A particle on a graph of six sites and ten bonds with four leads

A particle hops with amplitude −1 along the bonds 1–2, 2–3, 2–4, 2–5, 2–6, 3–5, 3–6, 4–5, 4–6, 5–6, and along semi-infinite chains: one at site 1, two at site 2 and one at site 6. The graph's sites have energies ε, and the chains' sites 0. Is the bottom of the spectrum, E₀, a bound state below the band edge −2?
  (a) ε = (0, 0, 0, 0, 0, 0)
  (b) ε = (0, 1, −1, −1, −1, 0)
  (c) ε = (1, 0, 1, 0, 2, 1)
  (d) ε = (0, 0, 1, 1, 0, 0)

Bounds are rounded outwards (lower ones down, upper ones up). Percentages come from the rounded numbers as printed.

(a) No hopping is positive, so for any positive ψ, H minus the ratios Hψ/ψ is a sum of squares. The least ratio is therefore a lower bound, even if ψ is not normalizable. Let ψ change by a factor x with each step out along a chain, where the ratio is then −x − 1/x. With x = 2/7 and ψ = (8, 29, 20, 20, 24, 26), Hψ on the graph is
  −29 − 16/7 = −219/7, −8 − 20 − 20 − 24 − 26 − 116/7 = −802/7, −29 − 24 − 26 = −79, −29 − 24 − 26 = −79, −29 − 20 − 20 − 26 = −95, −29 − 20 − 20 − 24 − 52/7 = −703/7
The least ratio is −95/24 there and −53/14 outside, so E₀ ≥ −95/24 ≥ −3.9584.

For an upper bound, take x = 1/4 and ψ = (2, 7, 5, 5, 6, 6). A chain at site i has the amplitudes ψᵢx, ψᵢx², …, which add ψᵢ²x²/(1 − x²) to the squared norm and −2ψᵢ²x/(1 − x²) to the energy. Over the chains Σψᵢ² = 138, so ⟨H⟩ = [−2(14 + 35 + 35 + 42 + 42 + 30 + 30 + 30 + 30 + 36) − 138·(8/15)]/[175 + 138·(1/15)] = −3608/921 ≤ −3.9174. As that is below −2, the particle binds.

Hence −3.9584 ≤ E₀ ≤ −3.9174, a gap of 2.1% of the trial state's binding energy (3.9174 − 2 = 1.9174). Numerically (uncertified) E₀ ≈ −3.9219, so the lower bound has 89% of the slack.

(b) With x = 1/4 and ψ = (5, 20, 21, 21, 26, 22), Hψ is
  −20 − 5/4 = −85/4, 20 − 5 − 21 − 21 − 26 − 22 − 10 = −85, −21 − 20 − 26 − 22 = −89, −21 − 20 − 26 − 22 = −89, −26 − 20 − 21 − 21 − 22 = −110, −20 − 21 − 21 − 26 − 11/2 = −187/2
The least ratio is −17/4 there and −17/4 outside, so E₀ ≥ −17/4 = −4.25.

For an upper bound, take x = 1/4 and ψ = (1, 4, 4, 4, 5, 4). Over the chains Σψᵢ² = 49, so ⟨H⟩ = [−2(4 + 16 + 16 + 20 + 16 + 20 + 16 + 20 + 16 + 20) + 16 − 16 − 16 − 25 − 49·(8/15)]/[90 + 49·(1/15)] = −5927/1399 ≤ −4.2365. As that is below −2, the particle binds.

Hence −4.25 ≤ E₀ ≤ −4.2365, a gap of 0.60% of the trial state's binding energy (4.2365 − 2 = 2.2365). Numerically E₀ ≈ −4.2408, so the lower bound has 68% of the slack.

(c) With x = 1/3 and ψ = (6, 24, 13, 16, 13, 17), Hψ is
  6 − 24 − 2 = −20, −6 − 13 − 16 − 13 − 17 − 16 = −81, 13 − 24 − 13 − 17 = −41, −24 − 13 − 17 = −54, 26 − 24 − 13 − 16 − 17 = −44, 17 − 24 − 13 − 16 − 13 − 17/3 = −164/3
The least ratio is −44/13 there and −10/3 outside, so E₀ ≥ −44/13 ≥ −3.3847.

For an upper bound, take x = 1/3 and ψ = (2, 8, 4, 5, 4, 5). Over the chains Σψᵢ² = 157, so ⟨H⟩ = [−2(16 + 32 + 40 + 32 + 40 + 16 + 20 + 20 + 25 + 20) + 4 + 16 + 32 + 25 − 157·(3/4)]/[150 + 157·(1/8)] = −4502/1357 ≤ −3.3176. As that is below −2, the particle binds.

Hence −3.3847 ≤ E₀ ≤ −3.3176, a gap of 5.1% of the trial state's binding energy (3.3176 − 2 = 1.3176). Numerically E₀ ≈ −3.3224, so the lower bound has 93% of the slack.

(d) With x = 3/10 and ψ = (7, 21, 12, 12, 17, 18), Hψ is
  −21 − 21/10 = −231/10, −7 − 12 − 12 − 17 − 18 − 63/5 = −393/5, 12 − 21 − 17 − 18 = −44, 12 − 21 − 17 − 18 = −44, −21 − 12 − 12 − 18 = −63, −21 − 12 − 12 − 17 − 27/5 = −337/5
The least ratio is −337/90 there and −109/30 outside, so E₀ ≥ −337/90 ≥ −3.7445.

For an upper bound, take x = 2/7 and ψ = (2, 7, 4, 4, 6, 6). Over the chains Σψᵢ² = 138, so ⟨H⟩ = [−2(14 + 28 + 28 + 42 + 42 + 24 + 24 + 24 + 24 + 36) + 16 + 16 − 138·(28/45)]/[157 + 138·(4/45)] = −9388/2539 ≤ −3.6975. As that is below −2, the particle binds.

Hence −3.7445 ≤ E₀ ≤ −3.6975, a gap of 2.8% of the trial state's binding energy (3.6975 − 2 = 1.6975). Numerically E₀ ≈ −3.7002, so the lower bound has 94% of the slack.